Bounds on ground-state correlations in the spinless t–V model on a chain with four-rings and three sites per cell at n = 1/2

Spinless fermions move on an infinite one-dimensional lattice with sites A, B and C in each cell. Each cell's bonds, with the far end's cell offset in brackets, are of three types:
  α: A–B, A–C
  β: A–A(1)
  γ: B–C(1)
Coordination numbers are 4 for A, and 2 for B and C.

  H = Σ_bonds [−t T_ij + V q_i q_j],

with T_ij = c†_i c_j + h.c. and q_i = n_i − ½. Here t = 1 and V = −1. There are n = 1/2 fermions per site, or 3/2 per cell, and e is the ground-state energy per site. What can be proved about ⟨q(B0) q(C1)⟩ and ⟨T(A0,A1)⟩ and about other local means, in any ground state averaged over the translations and point symmetries of H? Sites are named by position, so B1 is site B of cell 1.

Bounds and proved ranges are rounded outwards (lower ends down, upper ends up). Percentages and ratios come from the printed numbers.

Averaging also over the particle–hole symmetry changes none of the means bounded here. The state's expectation values (moments) have the given density, and obey four more kinds of constraint. Minimizing and maximizing a mean over all symmetric moments that do so is a semidefinite program, whose dual certifies the range.

Positivity: ⟨O†O⟩ ≥ 0 for every O on one bond, and for all linear combinations of the following. Operators are taken from windows: those of radius 0 to 7, counted in bonds, around the sites B0 C1 hold 2, 4, 8, 14, 20, 26, 32 and 38 sites. The largest supplies c_i. That of radius 5 supplies n_i; c†_i c_j; c_i c_j; q_i c_j. Here a pair i, j is a bond. Adjoints are included. These involve 526 moments and give e ≥ −0.6135.

Energy: a ground state lies below every trial state. Uncorrelated sites, filled at random, have energy 0. A Hartree–Fock state in a quadrupled cell (densities that differ by up to 0.51 on equivalent sites) gives e ≤ −0.5584. Matrix-product states of bond dimension 16, 40 and 100 give e ≤ −0.5640, −0.5682 and −0.5793. Large domains of trial states with densities 1/3 and 2/3 give e ≤ −0.5914. So the moments' energy is held below −0.5914.

Stationarity: ⟨[H, O]⟩ = 0 for every number-conserving O. A search among O of low degree gave 16 independent equations with no new moments, raising the bound to −0.6088.

Stability: the state is a ground state of H − μN for some chemical potential μ, so ⟨O†[H − μN, O]⟩ ≥ 0. This is imposed for linear combinations of one-site operators from the window of radius 5. Particle–hole symmetry allows μ = 0, so they may add or remove particles. For Hermitian O it is the sum rule ⟨[O, [H, O]]⟩ ≥ 0:
  O = q(B0) gives ⟨T(A0,B0)⟩ + ⟨T(B0,C1)⟩ ≥ 0.

The table has the proved ranges as constraints are added, and then as some are weakened again.
constraints | ⟨q(B0) q(C1)⟩ | ⟨T(A0,A1)⟩ | seconds
single bonds and energy | −0.250 to 0.250 | −0.484 to 1.000 | <0.1
positivity and energy | −0.142 to 0.071 | 0.172 to 0.493 | 2
+ stationarity | −0.133 to 0.029 | 0.211 to 0.429 | 2
+ stability | −0.133 to 0.029 | 0.211 to 0.429 | 2
all four, with the mean-field ceiling −0.5584 | −0.175 to 0.106 | 0.141 to 0.521 | 2
no energy ceiling | −0.176 to 0.137 | 0.124 to 0.527 | 2
no energy ceiling and no stability | −0.250 to 0.250 | −0.642 to 0.642 | 2
For ⟨q(B0) q(C1)⟩, stationarity narrows the range by 24%. With no ceiling it is 1.9 times as wide, and there stability cuts 37% of the range. For ⟨T(A0,A1)⟩, stationarity narrows the range by 32%. With no ceiling it is 1.8 times as wide, and there stability cuts 69% of the range.

With all constraints, the proved ranges are these, beside uncertified values.
mean | bonds apart | proved range | best trial state | mean field
⟨T(A0,A1)⟩ | 1 | 0.211 to 0.429 | 0.332 | 0.368
⟨T(B0,C1)⟩ | 1 | 0.437 to 0.758 | 0.625 | 0.593
⟨T(A0,B0)⟩ | 1 | 0.327 to 0.572 | 0.443 | 0.437
⟨q(B0) q(C1)⟩ | 1 | −0.133 to 0.029 | −0.068 | −0.061
⟨q(A0) q(A1)⟩ | 1 | −0.020 to 0.075 | 0.016 | −0.035
⟨q(A0) q(B0)⟩ | 1 | −0.049 to 0.050 | −0.009 | −0.032
⟨q(A0) q(A2)⟩ | 2 | −0.077 to 0.098 | 0.033 | −0.024
⟨q(B0) q(C0)⟩ | 2 | −0.080 to 0.099 | 0.016 | −0.013
⟨q(A0) q(B1)⟩ | 2 | −0.058 to 0.087 | 0.025 | −0.023
⟨q(A0) q(C1)⟩ | 2 | −0.044 to 0.037 | −0.007 | −0.002

The ranges prove, for instance, ⟨T(B0,C1)⟩ > ⟨T(A0,A1)⟩. They exclude the mean-field value of ⟨q(A0) q(A1)⟩. The energy itself is known to 2.9% of the 0.5914 gained over the uncorrelated sites: −0.6088 ≤ e ≤ −0.5914.